Ground-state bootstrap of a loop of three Josephson junctions

Superconducting islands 1 and 2 and the ground, 0, are joined by the junctions 1–0, 1–2 (area 0.5, flux phase π) and 2–0. A junction of the default area, 1, has capacitance C and Josephson energy 15, in units of e²/2C. A further capacitance C joins each of 1–0 and 2–0. H = 4nᵀc⁻¹n + V, where c is the capacitance matrix in units of C, nⱼ = −i ∂/∂φⱼ counts Cooper pairs, with no cut-off, and
  V = −15 cos φ₁ − 15 cos φ₂ + 7.5 cos(φ₁ − φ₂).
Bound the ground energy E₀ on both sides.

Bounds, including derived ones, are rounded outwards (lower ones down, upper ones up). Gaps and growth factors come from the printed numbers.

Here c = [2.5, −0.5; −0.5, 2.5], so the charging energy is (5n₁² + 2n₁n₂ + 5n₂²)/3. The ground state is invariant under (φ₁, φ₂) → (−φ₁, −φ₂) and (φ₁, φ₂) → (φ₂, φ₁). For an angle θ, write i[H, θ] = 2κm with [θ, m] = i, and V′ = i[m, V]. The stationarity of m sin tθ is the recursion 2κt⟨m cos tθ m⟩ = ⟨V′ sin tθ⟩ − ½κt³⟨cos tθ⟩. For instance, at t = 1:
  θ = φ₁: κ = 5/3, m = n₁ + 0.2n₂, V′ = 15 sin φ₁ + 3 sin φ₂ − 6 sin(φ₁ − φ₂)
    ⟨m cos θ m⟩ = 2.25 − 0.25⟨cos φ₁⟩ − 0.9⟨cos φ₂⟩ − 2.25⟨cos 2φ₁⟩ − 0.45⟨cos(φ₁ + φ₂)⟩ + 0.45⟨cos(φ₁ − φ₂)⟩ + 0.9⟨cos(2φ₁ − φ₂)⟩
  θ = φ₁ − φ₂: κ = 8/3, m = 0.5n₁ − 0.5n₂, V′ = 7.5 sin φ₁ − 7.5 sin φ₂ − 7.5 sin(φ₁ − φ₂)
    ⟨m cos θ m⟩ = (−45 + 45⟨cos φ₁⟩ + 45⟨cos φ₂⟩ − 16⟨cos(φ₁ − φ₂)⟩ − 45⟨cos(2φ₁ − φ₂)⟩ − 45⟨cos(φ₁ − 2φ₂)⟩ + 45⟨cos(2φ₁ − 2φ₂)⟩)/64

For a real periodic F, H is the local energy ε = (H exp F)/exp F plus a positive form in the operators ∂ⱼ − ∂ⱼF. Take
  F = 1.8 cos φ₁ + 1.8 cos φ₂ − 0.6 cos(φ₁ − φ₂)
  ∂₁F = −1.8 sin φ₁ + 0.6 sin(φ₁ − φ₂)
  ∂₂F = −1.8 sin φ₂ − 0.6 sin(φ₁ − φ₂)
  ε = −5.88 − 10.56 cos φ₁ − 10.56 cos φ₂ + 2.7 cos 2φ₁ + 1.08 cos(φ₁ + φ₂) + 4.82 cos(φ₁ − φ₂) + 2.7 cos 2φ₂ − 1.44 cos(2φ₁ − φ₂) − 1.44 cos(φ₁ − 2φ₂) + 0.48 cos(2φ₁ − 2φ₂)
A sum of squares proves ε ≥ −18.23, so E₀ ≥ −18.23. With more harmonics,
  F = 2.28 cos φ₁ + 2.28 cos φ₂ − 0.11 cos 2φ₁ − 0.62 cos(φ₁ − φ₂) − 0.11 cos 2φ₂ + 0.02 cos(2φ₁ − φ₂) + 0.02 cos(φ₁ − 2φ₂)
  ε = (−138900 − 126246 cos φ₁ − 126246 cos φ₂ + 53296 cos 2φ₁ + 20506 cos(φ₁ + φ₂) + 57604 cos(φ₁ − φ₂) + 53296 cos 2φ₂ − 12540 cos 3φ₁ − 2442 cos(2φ₁ + φ₂) − 23664 cos(2φ₁ − φ₂) − 2442 cos(φ₁ + 2φ₂) − 23664 cos(φ₁ − 2φ₂) − 12540 cos 3φ₂ + 605 cos 4φ₁ + 4780 cos(3φ₁ − φ₂) + 242 cos(2φ₁ + 2φ₂) + 8814 cos(2φ₁ − 2φ₂) + 4780 cos(φ₁ − 3φ₂) + 605 cos 4φ₂ − 198 cos(4φ₁ − φ₂) − 810 cos(3φ₁ − 2φ₂) − 810 cos(2φ₁ − 3φ₂) − 198 cos(φ₁ − 4φ₂) + 21 cos(4φ₁ − 2φ₂) + 30 cos(3φ₁ − 3φ₂) + 21 cos(2φ₁ − 4φ₂))/15000
Now ε ≥ −17.88, so E₀ ≥ −17.88.

At level L, an operator O combines products of up to L of V's exponentials, and of up to L − 1 with one nⱼ. Every state has ⟨O†O⟩ ≥ 0, and the ground state is stationary and has ⟨O†[H, O]⟩ ≥ 0 too. The least and greatest ⟨H⟩ that they allow bound E₀, by exactly checked semidefinite duals. The gap is from the lower bound to the best trial energy, relative to the zero-point energy, E₀ − min V ≈ 4.78.

L | operators | lower, from ⟨O†O⟩ alone | lower | upper | gap | seconds
1 | 9 | −18.26 | −18.14 | none | 0.087 | 0.1
2 | 33 | −17.745 | −17.7275 | −16.83 | 0.0011 | 0.2
3 | 75 | −17.7252 | −17.72228 | −17.683 | 4.6×10⁻⁵ | 1
4 | 135 | −17.72292 | −17.722074 | −17.709 | 2.7×10⁻⁶ | 6

Trial states give E₀ ≤ −17.52 (a product state) and E₀ ≤ −17.722061 (all |nⱼ| ≤ 15). With constraints left out at level 2:

restriction | lower | distance from the best trial energy grows by
no exponential multiplies an nⱼ | −17.796 | ×14
⟨O†[H, O]⟩ ≥ 0 only at level 1, stationarity kept | −17.743 | ×3.8
no product of two exponentials | −17.758 | ×6.6
no new operator uses φ₁ or φ₂ | −17.91 | ×35
no new operator uses φ₁ − φ₂ | −17.7321 | ×1.8

The constraints bound other means too. The last two columns are uncertified.

mean of | certified at level 2, with ⟨H⟩ ≤ the trial energy | an optimum of ⟨O†O⟩ ≥ 0 at level 1 | product state
cos φ₁ | [0.8222, 0.8238] | 0.81 | 0.84
cos(φ₁ − φ₂) | [0.6011, 0.6044] | 0.52 | 0.71
n₁² | [0.6963, 0.7028] | 0.57 | 0.74
n₁n₂ | [0.1742, 0.1760] | 0.16 | 0 within 10⁻⁴

The mean of 7.5 cos(φ₁ − φ₂) is provably positive, so that term is frustrated. O = −sin φ₁ + sin φ₂ − 0.3 sin(φ₁ − φ₂) has zero mean, ⟨O[H, O]⟩ ≤ 3.001 and ⟨O²⟩ ≥ 1.051, so E₁ − E₀ ≤ 2.856 (diagonalization gives 2.683). With a flux phase of 0 on junction 1–2 instead, level 2 and a trial state put E₀ in [−29.4016, −29.4004], lower by at least 11.6. With a flux phase of π/2 on junction 1–2 instead, level 2 and a trial state put E₀ in [−25.53199, −25.53111], lower by at least 7.80.